Anticommuting sets for the transverse-field Ising model on a graph of six sites and nine bonds

Each site has a spin ½ with Pauli matrices X, Y, Z, and a string is a product of these. Enclose the lowest eigenvalue E₀ of
  (a) H = −3Z₁Z₂ − 2Z₁Z₃ − 2Z₂Z₄ − Z₂Z₅ − Z₃Z₄ − 2Z₃Z₅ − Z₃Z₆ − 2Z₄Z₅ − Z₅Z₆ − X₁ − 5X₂ − X₃ − 5X₄ − X₅ − X₆
  (b) H = 2Z₁Z₂ − 2Z₁Z₃ + 2Z₂Z₄ − Z₂Z₅ − 2Z₃Z₄ − 2Z₃Z₅ − 2Z₃Z₆ + 2Z₄Z₅ − 2Z₅Z₆ − 4X₁ − 2X₂ − X₃ − 2X₄ − 2X₅ − 4X₆

Bounds are rounded outwards (lower ones down, upper ones up). Percentages come from the rounded numbers as printed.

(a) Giving each term its own lowest eigenvalue, E₀ ≥ −29. These terms anticommute:
  Z₁Z₂ with X₁, X₂
  Z₁Z₃ with X₁, X₃
  Z₂Z₄ with X₂, X₄
  Z₂Z₅ with X₂, X₅
  Z₃Z₄ with X₃, X₄
  Z₃Z₅ with X₃, X₅
  Z₃Z₆ with X₃, X₆
  Z₄Z₅ with X₄, X₅
  Z₅Z₆ with X₅, X₆
A sum Σ aP of mutually anticommuting strings squares to Σ a², so it is at least −√(Σ a²). Splitting the terms into such groups,
  −X₁ − 2Z₁Z₃ ≥ −√(1 + 4) = −√5
  −5X₂ − 3Z₁Z₂ ≥ −√(25 + 9) = −√34
  −X₃ − 2Z₃Z₅ ≥ −√(1 + 4) = −√5
  −5X₄ − 2Z₂Z₄ ≥ −√(25 + 4) = −√29
  −X₅ − 2Z₄Z₅ ≥ −√(1 + 4) = −√5
  −X₆ − Z₃Z₆ ≥ −√(1 + 1) = −√2
  −Z₃Z₄ − Z₂Z₅ − Z₅Z₆ ≥ −3 (term by term)
and E₀ ≥ −3 − √2 − 3√5 − √29 − √34 ≥ −22.3386.

Putting a = ⟨P⟩ gives Σ⟨P⟩² ≤ 1 on any such set. These inequalities can be added with weights, even where the sets overlap. The weighted sets
  8 × {Z₁Z₂, X₂}
  3 × {Z₁Z₃, X₁}
  1 × {Z₁Z₃, X₃}
  1 × {Z₂Z₄, X₂}
  4 × {Z₂Z₄, X₄}
  3 × {Z₃Z₄, X₄}
  3 × {Z₂Z₅, X₂}
  2 × {Z₃Z₅, X₃}
  2 × {Z₃Z₅, X₅}
  5 × {Z₄Z₅, X₄}
  2 × {Z₃Z₆, X₆}
  1 × {Z₅Z₆, X₅}
  1 × {Z₅Z₆, X₆}
add up to 8⟨Z₁Z₂⟩² + 4⟨Z₁Z₃⟩² + 5⟨Z₂Z₄⟩² + 3⟨Z₂Z₅⟩² + 3⟨Z₃Z₄⟩² + 4⟨Z₃Z₅⟩² + 2⟨Z₃Z₆⟩² + 5⟨Z₄Z₅⟩² + 2⟨Z₅Z₆⟩² + 3⟨X₁⟩² + 12⟨X₂⟩² + 3⟨X₃⟩² + 12⟨X₄⟩² + 3⟨X₅⟩² + 3⟨X₆⟩² ≤ 36. By Cauchy–Schwarz, with each squared coupling divided by its coefficient in that sum,
  ⟨H⟩² ≤ 36·(9/8 + 4/4 + 4/5 + 1/3 + 1/3 + 4/4 + 1/2 + 4/5 + 1/2 + 1/3 + 25/12 + 1/3 + 25/12 + 1/3 + 1/3) = 4281/10,
so E₀ ≥ −20.6906.

For an upper bound, take these blocks side by side (unnormalized, with Z = 1 on ↑):
  |↑↓⟩ + |↓↑⟩ + 7|↓↓⟩ on sites 1 and 3, with ⟨X₁⟩ = ⟨X₃⟩ = 14/51, ⟨Z₁⟩ = ⟨Z₃⟩ = −49/51, ⟨Z₁Z₃⟩ = 47/51
  |↑↑⟩ + 2|↑↓⟩ + 2|↓↑⟩ + 5|↓↓⟩ on sites 2 and 4, with ⟨X₂⟩ = ⟨X₄⟩ = 12/17, ⟨Z₂⟩ = ⟨Z₄⟩ = −12/17, ⟨Z₂Z₄⟩ = 9/17
  |↑↓⟩ + 2|↓↑⟩ + 7|↓↓⟩ on sites 5 and 6, with ⟨X₅⟩ = 7/27, ⟨Z₅⟩ = −26/27, ⟨X₆⟩ = 14/27, ⟨Z₆⟩ = −23/27, ⟨Z₅Z₆⟩ = 22/27
A term's mean is the product of its parts' means in the blocks. This gives ⟨H⟩ = −3·(−49/51)·(−12/17) − 2·(47/51) − 2·(9/17) − (−12/17)·(−26/27) − (−49/51)·(−12/17) − 2·(−49/51)·(−26/27) − (−49/51)·(−23/27) − 2·(−12/17)·(−26/27) − 22/27 − 14/51 − 5·(12/17) − 14/51 − 5·(12/17) − 7/27 − 14/27 ≤ −19.5232.

Hence −20.6906 ≤ E₀ ≤ −19.5232, a gap of 6.0% of the trial energy's depth below the spectrum's mean (at 0). Numerically (uncertified) E₀ ≈ −19.6965, so the lower bound has 85% of the slack. In the numerical ground state the sets have Σ⟨P⟩² ≈ 0.97, 0.96, 0.91, 0.75, 0.83, 0.97, 0.96, 0.94, 0.96, 0.98, 0.97, 0.79, 0.96. Equality in the bound would need, among other things, ⟨Z₂Z₄⟩ ≈ 0.70, ⟨X₃⟩ ≈ 0.58 and ⟨X₅⟩ ≈ 0.58, where that state has 0.50, 0.22 and 0.25.

(b) Term by term, E₀ ≥ −32. Grouping the terms,
  −4X₁ + 2Z₁Z₂ ≥ −√(16 + 4) = −2√5
  −2X₂ + 2Z₂Z₄ ≥ −√(4 + 4) = −2√2
  −X₃ − 2Z₁Z₃ ≥ −√(1 + 4) = −√5
  −2X₄ − 2Z₃Z₄ ≥ −√(4 + 4) = −2√2
  −2X₅ − 2Z₃Z₅ ≥ −√(4 + 4) = −2√2
  −4X₆ − 2Z₃Z₆ ≥ −√(16 + 4) = −2√5
  −Z₂Z₅ + 2Z₄Z₅ − 2Z₅Z₆ ≥ −5 (term by term)
and E₀ ≥ −5 − 6√2 − 5√5 ≥ −24.6657.

The weighted sets
  4 × {Z₁Z₂, X₁}
  5 × {Z₁Z₃, X₁}
  4 × {Z₂Z₄, X₂}
  3 × {Z₃Z₄, X₃}
  1 × {Z₃Z₄, X₄}
  1 × {Z₂Z₅, X₂}
  1 × {Z₂Z₅, X₅}
  4 × {Z₃Z₅, X₅}
  4 × {Z₄Z₅, X₄}
  5 × {Z₃Z₆, X₆}
  5 × {Z₅Z₆, X₆}
add up to 4⟨Z₁Z₂⟩² + 5⟨Z₁Z₃⟩² + 4⟨Z₂Z₄⟩² + 2⟨Z₂Z₅⟩² + 4⟨Z₃Z₄⟩² + 4⟨Z₃Z₅⟩² + 5⟨Z₃Z₆⟩² + 4⟨Z₄Z₅⟩² + 5⟨Z₅Z₆⟩² + 9⟨X₁⟩² + 5⟨X₂⟩² + 3⟨X₃⟩² + 5⟨X₄⟩² + 5⟨X₅⟩² + 10⟨X₆⟩² ≤ 37. By Cauchy–Schwarz,
  ⟨H⟩² ≤ 37·(4/4 + 4/5 + 4/4 + 1/2 + 4/4 + 4/4 + 4/5 + 4/4 + 4/5 + 16/9 + 4/5 + 1/3 + 4/5 + 4/5 + 16/10) = 46657/90,
so E₀ ≥ −22.7687.

For an upper bound, take these blocks side by side:
  7|↑↑⟩ + |↑↓⟩ + 3|↓↑⟩ + |↓↓⟩ on sites 1 and 3, with ⟨X₁⟩ = 11/15, ⟨Z₁⟩ = ⟨Z₁Z₃⟩ = 2/3, ⟨X₃⟩ = 1/3, ⟨Z₃⟩ = 14/15
  2|↑↑⟩ + |↑↓⟩ + 6|↓↑⟩ + 2|↓↓⟩ on sites 2 and 4, with ⟨X₂⟩ = ⟨X₄⟩ = 28/45, ⟨Z₂⟩ = −7/9, ⟨Z₄⟩ = 7/9, ⟨Z₂Z₄⟩ = −29/45
  6|↑↑⟩ + 3|↑↓⟩ + 4|↓↑⟩ + 4|↓↓⟩ on sites 5 and 6, with ⟨X₅⟩ = 72/77, ⟨Z₅⟩ = 13/77, ⟨X₆⟩ = 68/77, ⟨Z₆⟩ = ⟨Z₅Z₆⟩ = 27/77
This gives ⟨H⟩ = 2·(2/3)·(−7/9) − 2·(2/3) + 2·(−29/45) − (−7/9)·(13/77) − 2·(14/15)·(7/9) − 2·(14/15)·(13/77) − 2·(14/15)·(27/77) + 2·(7/9)·(13/77) − 2·(27/77) − 4·(11/15) − 2·(28/45) − 1/3 − 2·(28/45) − 2·(72/77) − 4·(68/77) ≤ −17.5463.

Hence −22.7687 ≤ E₀ ≤ −17.5463, a gap of 30% of the trial energy's depth below the spectrum's mean (at 0). Numerically E₀ ≈ −18.5284, so the lower bound has 81% of the slack. In the ground state the sets have Σ⟨P⟩² ≈ 0.87, 0.91, 0.91, 0.59, 0.69, 0.63, 0.69, 0.76, 0.62, 0.92, 0.88. Equality in the bound would need, among other things, ⟨Z₄Z₅⟩ ≈ −0.81, ⟨Z₃Z₄⟩ ≈ 0.81 and ⟨Z₃Z₅⟩ ≈ 0.81, where that state has −0.20, 0.33 and 0.34.